# A lower bound that keeps the on-site repulsion, by freezing one spin at a time: 3 electrons in 3 orbitals of Ti(CO)₆⁺

Ti(CO)₆⁺, octahedral at the metal. Bond lengths in Å: C4–O5 1.15. We keep 3 electrons in 3 atom-centred combinations of ROHF/6-31G orbitals of the doublet, and freeze the other 102. They are 1 = dyz(Ti), 2 = py(C4), 3 = py(O5). Only the Coulomb integrals (pp|qq) are kept, and the mean field of the others is included in h.

H = Σ h_pq E_pq + ½ Σ (pq|rs) (E_pq E_rs − δ_qr E_ps), where E_pq = a†_p↑ a_q↑ + a†_p↓ a_q↓. It is defined by these rounded integrals, in units of 5 millihartree, with h_pq = h_qp and (pq|rs) = (qp|rs) = (rs|pq). Any others are zero.
h11 = −174, h22 = −252, h33 = −327, h12 = 18, h13 = −5, h23 = −38
(11|11) = 85, (11|22) = 48, (11|33) = 32, (22|22) = 129, (22|33) = 75, (33|33) = 168

Proved bounds are rounded outwards, gaps and percentages come from the printed bounds, and a number after “at most” is rounded up. Means, estimates and other approximate numbers below are rounded one at a time, so a list of them can miss its exact total in the last digit, and one that shows as zero may just be small.

The aim is to bound the lowest energy E of 3 electrons from below, by an argument whose matrices have only one row for each orbital. Write n1 = E_11, T12 = E_12 + E_21 and so on, and |A|² = A†A.

## A trial state

For an upper bound use a Gutzwiller state ψ. Start from the determinant with these molecular orbitals, given as unnormalized combinations of orbitals 1 to 3:
two electrons in (−2, 9, 20)
one up electron in (20, −7, 5)
Expand it in occupations of the original orbitals, and multiply each term by g_p for every doubly occupied p, with g = (0.5, 0.85, 0.55).
Summing exactly over its 9 determinants gives, for the occupations and the main hops,
⟨n1⟩ ≈ 0.89, ⟨n2⟩ ≈ 0.68, ⟨n3⟩ ≈ 1.43, ⟨T12⟩ ≈ −0.63, ⟨T23⟩ ≈ 1.64
The one-electron part of H has the mean −868.697 and the repulsion 204.035, both rounded up, so E ≤ −664.66.

## Dropping the fluctuations

Measure the charges from round values near their means, δn = n − (0.9, 0.7, 1.4), and let W = ½ Σ (pp|qq) δn_p δn_q, summed over all p and q. Then
H − W = −374.73 − 61.6 n1 − 78 n2 − 94.5 n3 + 18 T12 − 5 T13 − 38 T23
Call the matrix of this one-electron operator F. Its eigenvalues, rounded down and checked exactly, are −126.04, −72.34 and −35.73. The Coulomb matrix (pp|qq) is positive definite, so dropping W and filling the lowest levels gives Onsager's bound, E ≥ −374.73 − 2·126.04 − 72.34 = −699.15.

That is about 34.49 below the upper bound, and ⟨W⟩ in ψ accounts for 27.78 of it, because hopping keeps the charges fluctuating:
⟨δn1²⟩ ≈ 0.11, ⟨δn2²⟩ ≈ 0.35, ⟨δn3²⟩ ≈ 0.31

## How much on-site repulsion can be kept

The next argument can handle on-site terms ½ u_p δn_p², so take as much of them out of W as leaves the rest a sum of squares. Then Σ u_p c_p² can't exceed Σ (pp|qq) c_p c_q for any charges c that add up to zero. The tightest limits from moving one charge between two orbitals, along with the tightest for each orbital, are
u1 + u2 ≤ 118, u2 + u3 ≤ 147
W is smallest on a pattern of charges near c = (−2, 3, −1), which gives the limit 4 u1 + 9 u2 + u3 ≤ 771.
Each unit of u_p gains about ½ ⟨δn_p²⟩, and the estimates here use unrounded values. Equal values can go up to about 55.1, for an estimated gain of 21.2. By this estimate, it is better to spend where the fluctuation is largest for its coefficient in these limits. Within the limits from every possible c, we maximize a weighted sum of the √(u_p + ū), where ū is the limit for equal values. We try weighting by the fluctuations, and then by how fast each u_p raises the next argument's bound, and keep the u with the higher bound. Tuning numerically gives
u = (68, 42, 100), with an estimated gain of 26.5.
With these values, the rest of W is smallest on a pattern of charges near c = (−1, 2, −1), which gives the limit u1 + 4 u2 + u3 ≤ 341.
The δn add up to zero, so eliminate δn3 from W′ = W − ½ Σ u_p δn_p² and complete the square in each of the others in turn. The weights are about 11 and 0.57, both positive, so W′ ≥ 0, and dropping it leaves a Hubbard model.

## Freezing one spin at a time

Let z_p = n_p − 1 and s_pσ = 2 a†_pσ a_pσ − 1, which is ±1. Then ½ u_p z_p² = Δ_p (1 + s_p↑ s_p↓), with Δ = u/4. Following Langer and Mattis, give half of this interaction to each spin. The up electrons then move in a potential ±Δ_p that the down electrons set:
K↑ = Σ M_pq (a†_p↑ a_q↑ − ½ δ_pq), with M_pq = f_pq + δ_pq Δ_p s_p↓,
and likewise for K↓. Off the diagonal, f = F. On it, f_pp = F_pp − u_p z̄_p − μ − v_p, where z̄ = z − δn is roughly the mean of z, and μ is a chemical potential, which is tuned, and usually puts zero between the filled and empty eigenvalues of f, or near a half-filled one. The terms v_p z_p are held back to cancel ones that the squares will produce, so v is adjusted to match those, both before and after the squares are rounded. Take
Δ = (17, 10.5, 25)
z̄ = (−0.1, −0.3, 0.4)
μ = −77
v = (6.8, 3.1, −14.2)
Then f has the diagonal (15.4, 8.5, −43.3). The constant gains tr F + Σ Δ + ½ Σ u z̄² + μ Σ z, and becomes −374.73 − 234.1 + 52.5 + 10.23 = −546.1. So
H ≥ K↑ + K↓ − 546.1 + 6.8 z1 + 3.1 z2 − 14.2 z3

For two vectors χ and φ, let C = Σ χ_p a_p↑ and B = Σ (Mφ)_p a_p↑. The s_p↓ commute with every a_q↑, so B†B + BB† is just |Mφ|², and the terms with six fermion operators cancel between these two squares:
|wC + B|² + |wC† − B†|² = w² |χ|² + |Mφ|² + w ([C†, B] + [B†, C])
If the χ and φ run over dual bases, the commutators add up to 4K↑. Since s² = 1, |Mφ|² = φ·Qφ + 2 Σ Δ_p φ_p (fφ)_p s_p↓, where Q = f² + Δ². So, dividing by 4w and adding the two spins,
K↑ + K↓ ≥ −Σ (w |χ|² + φ·Qφ/w)/2 − Σ r_p z_p, with r_p = Δ_p Σ φ_p (fφ)_p/w,
where the unlabelled sums run over the basis, and each member has its own w > 0. Call the first sum the cost. The lower triangle of Q, rounded, is
1: 875
2: 620, 1951
3: −545, 1232, 3969

## Choosing the basis

The simplest choice makes χ = φ each orbital in turn, with w = √Q_pp. The cost is then about 29.6 + 44.2 + 63.0 = 136.8, which would give about −682.9 if the terms in z still cancelled. That wastes the off-diagonal part of Q. Replacing the basis vector φ⁽ᵏ⁾ by φ⁽ᵏ⁾ − x φ⁽ʲ⁾, and χ⁽ʲ⁾ by χ⁽ʲ⁾ + x χ⁽ᵏ⁾, keeps the bases dual. To second order it is best at x = Q_jk/(w_j (w_j + w_k)), where it gains Q_jk²/(2 w_j w_k (w_j + w_k)). These are the pairs with a Q_jk that is not rounded to zero, or the twelve largest if there are more, worked out from the unrounded Q.

| j, k | x | estimated gain |
| --- | --- | --- |
| 1, 2 | 0.28 | 2.00 |
| 1, 3 | −0.20 | 0.86 |
| 2, 3 | 0.26 | 2.55 |

No basis can bring the cost below the trace of √Q, which is about 128.5. That is reached when Σ w χχᵀ = √Q, so take the χ from completing squares in √Q, which to first order gives the x above. We choose the basis before the last adjustment of v, and so with a Q slightly different from the one shown. The dual vectors φ form a triangular matrix. Round it to one decimal, move entries below its diagonal by 0.1 where that lowers the cost, and drop those that gain almost nothing. The χ are then the exact duals of the φ, and are shown rounded. Each w is near √(φ·Qφ/|χ|²), and each cost (w |χ|² + φ·Qφ/w)/2 is rounded up.

| φ | χ | φ·Qφ | w | cost |
| --- | --- | --- | --- | --- |
| (1, 0, 0) | (1, 0.4, −0.24) | 875 | 27 | 32.65 |
| (−0.4, 1, 0) | (0, 1, 0.4) | 1594 | 37 | 43.01 |
| (0.4, −0.4, 1) | (0, 0, 1) | 2801 | 53 | 52.93 |

They give r ≈ (6.745, 3.079, −14.198). Since |z_p| ≤ 1, what is left of Σ (v_p − r_p) z_p is at least −0.08. Hence
E ≥ −546.1 − 32.65 − 43.01 − 52.93 − 0.08 = −674.77
which closes 71% of the gap between Onsager's bound and the upper bound.

## Where the slack is

The lower bound is at most 10.11 below the upper bound. Evaluating each nonnegative part in ψ shows where that slack lies.

| part | slack |
| --- | --- |
| W′, the repulsion that was dropped | 1.32 |
| the squares of the first row | 3.85 |
| the squares of the second row | 0.52 |
| the squares of the third row | 4.34 |
| rounding, and the leftover terms in z | 0.08 |

## Result

So −674.77 ≤ E ≤ −664.66 is proved for this Hamiltonian. The window is 10.11 wide (about 51 millihartree). Diagonalizing in floating point gives E ≈ −664.75, which isn't part of the proof.